Delsarte–Yudin and Cohn–Woo three-point bounds for 59 particles on the sphere S⁷ with the exponential repulsion exp(−1.5r)

N = 59 classical particles lie on the unit sphere in ℝ⁸, and r is the chord between two. The energy E sums exp(−1.5r) over all 1711 pairs, and E₀ is its minimum.

Bounds are rounded outwards (lower ones down, upper ones up). The percentages that pairs and triples leave or close come from the printed bounds, and shares of the slack are rounded so that they add up.

Write exp(−1.5r) as f(t), with t = x·y = 1 − r²/2. The zonal polynomials of S⁷ are P₁ = t, P₂ = (8t² − 1)/7, P₃ = (10t³ − 3t)/7, P₄ = (40t⁴ − 20t² + 1)/21, P₅ = (56t⁵ − 40t³ + 5t)/21, … By the addition theorem, each structure factor S_k = 1 + (2/59) Σ_pairs P_k(t) is a sum of squares. For h = Σ c_k P_k,
E = 1740.5 c₀ − 29.5 h(1) + Σ_pairs (f − h) + 29.5 Σ_(k≥1) c_k S_k,
so E₀ ≥ 1740.5 c₀ − 29.5 h(1) if h ≤ f and c₁, c₂, … ≥ 0.

Where should h touch f? The uniform moments are ⟨t^j⟩ = 0, 1/8, 0, 3/80, 0, … If S₁ to S_m vanished, a particle's 58 partners would have Σ t^j = 59⟨t^j⟩ − 1 = −1, 51/8, −1, 97/80, −1, … up to j = m. Rule m, the Gauss or Radau quadrature for these sums, puts w partners at each root t of a polynomial. As f's derivatives are nonnegative, its Hermite interpolant there is an h ≤ f. Each has c_k ≥ 0, and proves E₀ ≥ 29.5 Σ w f. The last column is the rule's own 1 + Σ w P_(m+1)(t), which no real configuration can make negative. All entries are calculated from the unrounded t and w.
m | polynomial | t (w) | f(t) | lower bound | S_(m+1)
1 | 58t + 1 | −0.017 (58) | 0.1177 | 201.4 | −7.3
2 | (t + 1)(456t − 43) | −1 (5.91), 0.094 (52.09) | 0.04979, 0.1328 | 212.76 | −7.0
3 | 400t² + 56t − 43 | −0.405 (24.44), 0.265 (33.56) | 0.08089, 0.1623 | 219.003 | −0.74
4 | (t + 1)(430t² + 26t − 43) | −1 (0.61), −0.348 (26.57), 0.287 (30.82) | 0.04979, 0.08519, 0.1668 | 219.351 | 0.83
At m = 5, 150t³ + 280t² + 11t − 28 has a root outside (−1, 1). Rule 4 has S₆ = 2.9, S₇ = 0.067, S₈ = 0.91, S₉ = 0.55, S₁₀ = 1.9, and nothing negative up to k = 18, so by duality those degrees add nothing.

For an explicit h of degree 4, round the nodes to −1, −0.3, −0.3, 0.3, 0.3 (doubled where h is tangent). Calculated unrounded and shown to 6 decimals, f's divided differences are
order 0: 0.049787, 0.089039, 0.089039, 0.169513, 0.169513
order 1: 0.056075, 0.08283, 0.134123, 0.214897
order 2: 0.038222, 0.085489, 0.134623
order 3: 0.03636, 0.08189
order 4: 0.035023
h = 0.049787 + 0.056075(t + 1) + 0.038222(t + 1)(t + 0.3) + 0.03636(t + 1)(t + 0.3)² + 0.035023(t + 1)(t + 0.3)²(t − 0.3)
= 0.119655 + 0.126753t + 0.103752t² + 0.08189t³ + 0.035023t⁴
= 0.133937 + 0.15132 P₁ + 0.106106 P₂ + 0.057323 P₃ + 0.018387 P₄.
Here f − h = (t + 1)(t + 0.3)²(t − 0.3)² f⁽⁵⁾(ξ)/120 ≥ 0, h(1) = 0.46707 and E₀ ≥ 219.33.

Could real particles follow rule 4? Call its shells A, B, C. The polynomials ℓ_a = Σ ℓ_ak P_k that are 1 on shell a and 0 on the others are 0.0298 + 0.072 P₁ + 1.0422 P₂, 0.3921 − 1.7199 P₁ − 2.112 P₂, 0.5781 + 1.6479 P₁ + 1.0697 P₂. Sums of their products would be uniform averages, so a pair in shell c, at t, would carry 59 Σ ℓ_ak ℓ_bk P_k(t)/n_k − ℓ_a(1)δ_bc − ℓ_b(1)δ_ac triangles with the other sides a and b, where n_k = 1, 8, 35 counts harmonics. The table uses the unrounded t and ℓ, and takes each triangle on one of its sides.
ab on c | Gram determinant | count
AA on A | −4 | −0.443
AB on A | −1.817 | 1.332
AC on A | −0.508 | −1.276
BB on A | −0.484 | −5.227
BC on A | −0.004 | 30.468
CC on A | −0.33 | 1.623
BB on B | 0.553 | 8.325
BC on B | 0.745 | 17.367
CC on B | 0.656 | 12.745
CC on C | 0.8 | 18.793
The count is negative for AA on A, AC on A and BB on A. The count is positive, although a negative determinant forbids the triangle, for AB on A, BC on A and CC on A.

For three distinct particles x, y, z let u = x·y, v = x·z, p = y·z − uv and q = (1 − u²)(1 − v²). The zonal polynomials of the azimuths about x become Q₀ = 1, Q₁ = p, Q₂ = (7p² − q)/6, Q₃ = (3p³ − pq)/2, Q₄ = (33p⁴ − 18p²q + q²)/16, Q₅ = (143p⁵ − 110p³q + 15pq²)/48, … Averaged over triples, M_k[i, j] = 57⟨u^i v^j Q_k⟩ + ⟨u^(i+j) (1 − u²)^k⟩ is positive semidefinite, by the same addition theorem, and the Gram determinant requires q ≥ p². A semidefinite program adds this up to total degree D, and interval arithmetic verifies its bound.
D | moments | nearest shells t (w) with w > 0.06, uncertified | lower bound | seconds
8 | 40 | −1 (0.5), −0.9 (0.2), −0.35 (26.5), 0.29 (30.7) | 219.375 | 0.5
10 | 66 | −1 (0.3), −0.85 (0.7), −0.35 (24.8), −0.14 (2.1), 0.29 (30.1) | 219.401 | 1.0
12 | 101 | …, −0.81 (0.2), −0.57 (3), −0.31 (24.1), 0.13 (1.8), 0.3 (28.5) | 219.416 | 4.0
14 | 146 | …, −0.59 (2.5), −0.33 (22.9), −0.14 (1.9), 0.16 (3.3), 0.3 (27) | 219.426 | 8.8
16 | 203 | …, −0.43 (2.9), −0.3 (21.8), 0.13 (1.4), 0.24 (7.3), 0.31 (21.7) | 219.428 | 29

The best of 1000 numerical descents has, numerically, 38 kinds of site, with t from −0.996 to 0.421. Its verified energy gives 219.428 ≤ E₀ ≤ 219.538. Random positions average 231.37, so the correlation energy (the amount that the upper bound saves) is 11.83. Pairs alone leave 1.6% of the correlation energy. Triples close 12.8% of that at D = 8, 26.7% at D = 10, 34.8% at D = 12, 40.1% at D = 14 and 41.2% at D = 16, leaving 0.93%.

At D = 10 the gain over pairs (uncertified) falls to 87% without M₀, 16% without M₁, 37% without M₂ and 30% without M₃. It stays above 95% without any one of q ≥ p², M₄ and M₅. At D = 16, S₁ to S₆ are 0, 0.00031, 0, 0.047, 0.98, 2.5 in the relaxed optimum (where 0 means under 10⁻⁴) and 2.7×10⁻⁹, 0.00085, 0.0016, 0.089, 1.2, 2.0 in the trial. On the trial, the certificate's slack comes from penalized triangles (38%), M₃ (33%), M₂ (14%), M₄ (11%) and smaller terms (4%). No pair's slack can exceed the gap, so interval bounds on it show that a ground state has every r ≥ 0.07.